Completing the square for H₈⁷⁺ as a bicapped trigonal antiprism

Nuclei 1–3 (charge 1) are at height z = 0.3, 0.36 from the z axis, at azimuths 0°, 120° and 240°; nuclei 4–6 (charge 1) are at height z = −0.3, 0.36 from the z axis, at azimuths 60°, 180° and 300°; nucleus 7 (charge 1) is at (0,0,1.02); nucleus 8 (charge 1) is at (0,0,−1.02). They are held fixed. An electron in ℝ³, at distances r₁, …, r₈ from them, has H = −½Δ − 1/r₁ − … − 1/r₈ in atomic units. We bound its ground energy E from below by an inequality that holds point by point.

Bounds are rounded outwards (lower ones down, upper ones up). Gaps, and the percentages of them closed, come from the printed numbers.

For any real vector field F, ‖∇ψ + Fψ‖² ≥ 0 shows that E is at least the infimum of W = V + ½div F − ½|F|², V being H's potential. With unit vectors uᵢ pointing away from the nuclei, div uᵢ = 2/rᵢ. So F = u₁ + u₂ + u₃ + u₄ + u₅ + u₆ + u₇ + u₈ cancels V exactly, but reaches |F| = 8 far away and proves only E ≥ −32.

The point group D₃d makes the sites within {1–6} and {7,8} equivalent. The distances are
site | to 1 | to 2 | to 3 | to 4 | to 5 | to 6 | to 7 | to 8
1 | 0 | 0.624 | 0.624 | 0.6997 | 0.937 | 0.6997 | 0.805 | 1.37
7 | 0.805 | 0.805 | 0.805 | 1.37 | 1.37 | 1.37 | 0 | 2.04

Keep those cusps but let F = Σ fᵢuᵢ weaken with tᵢ = rᵢ/(rᵢ + 0.8). Then V + ½div F = Σ [(fᵢ − Zᵢ)/rᵢ + ½uᵢ·∇fᵢ], Zᵢ being the charges. Tuning the coefficients, and then searching among round ones nearby, gives
f₁ = 1 − 2.2t₁ − 1.4t₁² + 1.6t₁(t₂+t₃) − 0.1t₁(t₄+t₆) + 0.6t₁t₅ + 0.4t₁t₇ + 0.8t₁t₈,
f₇ = 1 − 0.3t₇ − 2t₇² − 1.3t₇(t₁+t₂+t₃) + 0.1t₇(t₄+t₅+t₆) + 0.5t₇t₈,
and the others by symmetry. Far away every t is 1, so Σ fᵢ = 6×2.2 + 2×(−4.4) = 4.4 and W = −9.68. At some nearer points, in floating point, with W from the two rounded columns before it:
point | all tᵢ | all fᵢ | V + ½div F | ½F² | W
centroid | 0.37 0.37 0.37 0.37 0.37 0.37 0.56 0.56 | 0.74 0.74 0.74 0.74 0.74 0.74 −0.38 −0.38 | −9.801 | 0.000 | −9.801
midway 1–2 | 0.28 0.28 0.40 0.44 0.49 0.49 0.48 0.62 | 0.83 0.83 0.59 0.81 0.67 0.67 0.01 −0.91 | −8.823 | 0.811 | −9.634
midway 1–4 | 0.30 0.41 0.47 0.30 0.47 0.41 0.57 0.57 | 0.90 0.72 0.56 0.90 0.56 0.72 −0.48 −0.48 | −8.268 | 1.116 | −9.384
midway 1–7 | 0.33 0.43 0.43 0.56 0.58 0.56 0.33 0.68 | 0.87 0.71 0.71 0.75 0.67 0.75 0.33 −1.43 | −7.031 | 2.189 | −9.220
midway 1–8 | 0.46 0.50 0.50 0.28 0.40 0.28 0.63 0.46 | 0.81 0.68 0.68 0.83 0.60 0.83 −1.00 0.07 | −8.524 | 1.099 | −9.623
At a nucleus W stays finite, but can depend on the direction of approach: −8.94 ± 0.71 at 1 and −8.98 ± 0.51 at 7. The lowest value that a search finds is −9.825, at the distances 1.1, 0.80, 0.80, 0.76, 0.17, 0.76, 1.5, 0.83 from the nuclei. Points prove nothing between them, so interval arithmetic covers space, up to symmetry, with about 60000 boxes, and proves W ≥ −9.83 in all of them and beyond. Hence E ≥ −9.83.

W is concave in the coefficients, so tuning them is a convex problem. The proved floors below come from unrounded coefficients, tuned with a penalty on their size and a margin far away to spare boxes; the last column is the optimum without those, on sample points and uncertified. If ten million boxes give no proof, the penalty is raised, and the table counts only the last try. Gaps are measured from the top of −9.5171 ≤ E ≤ −9.5156, which 17 Sturmian shells give in 5.1 s.
terms in fᵢ | coefficients | E ≥ | gap/(−E) | boxes | time | optimum
tᵢ | 2 | −12.7 | 33% | 1000 | 0.5 s | −12.6
up to tᵢ² | 4 | −11.8 | 24% | 8000 | 0.3 s | −11.7
up to tᵢ⁴ | 8 | −10.42 | 9.5% | 200000 | 0.9 s | −10.32
up to tᵢ², tᵢtⱼ | 12 | −9.67 | 1.6% | 1000000 | 10 s | −9.63
up to tᵢ³, tᵢtⱼ | 14 | −9.61 | 0.99% | 3000000 | 22 s | −9.600
up to tᵢ⁴, tᵢtⱼ, tᵢ²tⱼ, tᵢtⱼ² | 32 | −9.542 | 0.28% | 3000000 | 20 s | −9.524

From the optimum −11.7, two more powers of tᵢ close 63% of the gap, and the products tᵢtⱼ instead close 95%. Leaving out one product and its symmetric partners lowers the optimum −9.63 to −9.77 for t₁t₇ (0.805 apart), −9.74 for t₁t₄ (0.6997 apart), −9.71 for t₁t₈ (1.37 apart), −9.67 for t₁t₂ (0.624 apart) and −9.67 for t₇t₈ (2.04 apart), but widens the fourth row's optimal gap by under a fifth for t₁t₅ (0.937 apart).